Consistent marginals for a spin-½ chain of period two with XXX, ZXZ, ZZZ and XX terms

Each cell n ∈ ℤ has two spins ½, with Pauli matrices (Xₙ, Yₙ, Zₙ) and (X′ₙ, Y′ₙ, Z′ₙ), and

H = Σₙ [X′ₙXₙ₊₁X′ₙ₊₁ + 2 ZₙX′ₙZₙ₊₁ − 0.5 ZₙZ′ₙZₙ₊₁ − X′ₙXₙ₊₁].

Bound the ground-state energy per cell, e, by requiring a cluster's density matrix to look translation invariant.

Gaps and percentages come from the printed, rounded numbers, unless stated otherwise.

On the consecutive sites 1′, 2, 2′, 3 (written 1′…3), sharing each term equally among its copies gives

K = X′₁X₂X′₂ + 2 Z₂X′₂Z₃ − (1/2) (Z₂Z′₂Z₃ + X′₁X₂ + X′₂X₃),

whose translates add up to H. The lowest of the 16 levels of K is −2.9785. The lowest is a root of 16λ⁴ − 216λ² + 657. So e ≥ −2.9785 (bounds are verified and rounded outwards). Averaged over translations, the true state has the same reduced density matrix (marginal) on sites 1′, 2 and on 2′, 3, and minimizing ⟨K⟩ under that condition raises the bound to −2.8916. To see what matters, each row below requires one more operator to have the same mean on all its copies in the cluster. Each was picked for its gain and simplicity, from up to 13 tried at that step.

operator | copies' means in the previous optimal density matrix | e ≥ | part of the full gain so far | lost if only this row is dropped (from unrounded values)
X′ₙXₙ₊₁ | 0.52, 0.74 | −2.9131 | 75% | under 0.1%
Z′ₙXₙ₊₁ | 0.00, 0.27 | −2.8946 | 97% | 25%
X′ₙ | 0.00, −0.95 | −2.8942 | 97% | 3%
Z′ₙ | −0.22, 0.12 | −2.8916 | 100% | 3%

The multipliers of these conditions add terms that cancel between translates. Rounded, they give the certificate

K′ = X′₁X₂X′₂ + 2 Z₂X′₂Z₃ − 0.5 Z₂Z′₂Z₃ − 0.7 X′₁X₂ − 0.3 X′₂X₃ − 0.3 Z′₁X₂ + 0.3 Z′₂X₃ + 0.1 X′₁ − 0.1 X′₂ − 0.1 Z′₁ + 0.1 Z′₂.

The lowest of the 16 levels of K′ is −2.89394. So e ≥ −2.8940. The last row's −2.8916 uses the multipliers before rounding, in a separate certificate.

Matrix-product states of bond dimension χ give e ≤ −2.633 (χ = 2) and −2.656 (χ = 4 to 32). The best product state found has −2.524, so the correlation energy is about 0.132. The table's three lower bounds impose no condition, equal means for the terms of H, and equal marginals. The gap from the third to −2.656 is given relative to the correlation energy.

best cluster tried of each length | states | no condition | terms of H | marginals | gap | time
1′…3 | 16 | −2.9785 | −2.9131 | −2.8916 | 178% | 0.02 s
1…3 | 32 | −2.898 | −2.811 | −2.777 | 92% | 0.03 s
1…3′ | 64 | −2.967 | −2.781 | −2.742 | 65% | 0.08 s
1…4 | 128 | −2.822 | −2.727 | −2.705 | 37% | 0.4 s
1…4′ | 256 | −2.872 | −2.718 | −2.697 | 31% | 5 s

Hence −2.697 ≤ e ≤ −2.656. The lower bound comes from the marginals on sites 1…4′, by a separate certificate that is not printed. On sites 1…4′, operators outside H close 34% of the gap left at −2.718.

uncertified mean | optimum on 4 spins | on 8 | trial state
X′ₙXₙ₊₁X′ₙ₊₁ | −0.717 | −0.679 | −0.690
ZₙX′ₙZₙ₊₁ | −0.681 | −0.611 | −0.574
ZₙZ′ₙZₙ₊₁ | 0.252 | 0.335 | 0.416
X′ₙXₙ₊₁ | 0.685 | 0.626 | 0.611
Z′ₙXₙ₊₁ | 0.045 | 0.110 | 0.156
X′ₙ | −0.964 | −0.923 | −0.853
Z′ₙ | 0.131 | 0.086 | 0.023

The optimum has entropy under 0.01 bits on sites 1′…3 but 0.70 on 1′, 2, a drop that no translation-invariant state can have. On 1…4′ the drop is 0.90 bits.

With coefficient g on O = X′ₙXₙ₊₁, equal marginals within sites 1…4 and freshly optimized trial states with χ ≤ 16 give:

g | e ≥ | e ≤ | product state | gap | ⟨O⟩ at the optimum | in the trial state
−0.25 | −2.3440 | −2.3341 | −2.2363 | 10% | 0.248 | 0.209
−0.5 | −2.436 | −2.407 | −2.317 | 32% | 0.443 | 0.372
−1 | −2.705 | −2.656 | −2.524 | 37% | 0.622 | 0.611
−1.5 | −3.049 | −3.004 | −2.795 | 22% | 0.744 | 0.764
−2 | −3.442 | −3.408 | −3.131 | 12% | 0.825 | 0.846